Two electrons in a prolate quantum dot

Two electrons in a trap with frequencies 2.5, 2.5 and 1 have the relative Hamiltonian H = p² + ¼[6.25(x² + y²) + z²] + λ/r on ℝ³, in oscillator units, with λ = 6. E₁ ≤ E₂ ≤ … are its singlet levels that are odd in z, with angular momentum 1 about that axis.

Bounds, including ρ, are rounded outwards (lower ones down, upper ones up). Gaps come from the printed numbers.

At λ = 0, the levels (i + ½) + 2.5(j + 1), with i odd and j = 1, 3, …, begin with 6.5 at (1, 1), 8.5 at (3, 1), 10.5 at (5, 1), 11.5 at (1, 3), 12.5 at (7, 1) and 13.5 at (3, 3). The tangent 6/r ≥ 9/2.62 − 3r²/2.62³ takes 0.66723 off each squared trap frequency, leaving modes 0.57686 and 2.36279. So E₁ ≥ 9.025 from 3.43511 + 1.5 × 0.57686 + 2 × 2.36279 and E₂ ≥ 10.179 from 3.43511 + 3.5 × 0.57686 + 2 × 2.36279.

Trial functions are rᵏ Y(l, m = 1) exp(−0.4r²), with θ the angle from the z axis and |l| ≤ k ≤ D. H sends rᵏ to [l(l + 1) − k(k + 1)]rᵏ⁻² + λrᵏ⁻¹ + (1.6k + 2.4)rᵏ + (0.9225 − 1.3125 cos²θ)rᵏ⁺², and between l = 2, 4 and 6, cos²θ has diagonal 3/7, 37/77, 27/55 and couplings √(8/147) and √(280/4719).

Levels rise with λ, and if Eₙ₊₁ ≥ ρ, a state with mean η < ρ and variance σ² proves Eₙ ≥ η − σ²/(ρ − η). So start from E₆ ≥ 13.5, and raise λ while the Ritz value of E₅ (D = 28) stays under that.
λ | Ritz values just below η | η − σ²/(ρ − η) | from here on
2.8 | 7.91, 9.68, 11.54, 12.76 | 13.4500 − (3.9×10⁻⁶)/(13.5 − 13.4500) | E₅ ≥ 13.449
4.3 | 8.61, 10.30, 12.09 | 13.4005 − (6.0×10⁻⁸)/(13.449 − 13.4005) | E₄ ≥ 13.4

At λ = 6, take ρ = 13.4. On the lowest three Ritz vectors, each negative eigenvalue μ of H − ρ against (H − ρ)² gives one of Lehmann's lower bounds ρ + 1/μ, from E₃ down. E₁'s gap is relative to its Coulomb shift 2.85.
D | functions | E₃ | E₂ | E₁ | σ² for E₁ | gap | time
4 | 4 | [9.82, 15.60] | [7.26, 12.62] | ≤ 9.635 | 1.1 | – | 10 ms
6 | 9 | [10.58, 14.45] | [9.24, 11.52] | ≤ 9.416 | 0.41 | – | 8 ms
8 | 16 | [11.01, 13.47] | [9.34, 11.14] | ≤ 9.361 | 0.11 | – | 10 ms
12 | 36 | [11.76, 12.78] | [10.906, 10.980] | [9.3468, 9.3480] | 0.0034 | 0.042% | 20 ms
16 | 64 | [12.633, 12.700] | [10.9720, 10.9731] | [9.347760, 9.347774] | 5.1×10⁻⁵ | 0.00049% | 40 ms
24 | 144 | [12.696635, 12.696667] | [10.97296630, 10.97296649] | [9.347770840, 9.347770842] | 4.1×10⁻⁹ | 7.0×10⁻⁸% | 0.10 s
For E₁ alone, ρ = 10.179 would have served too. E₁'s trial state has weights 0.6288, 0.2966, 0.0638, 0.0095, 0.0011, 0.0001 in l = 2, 4, 6, 8, 10, 12, and under 0.0001 in each other l.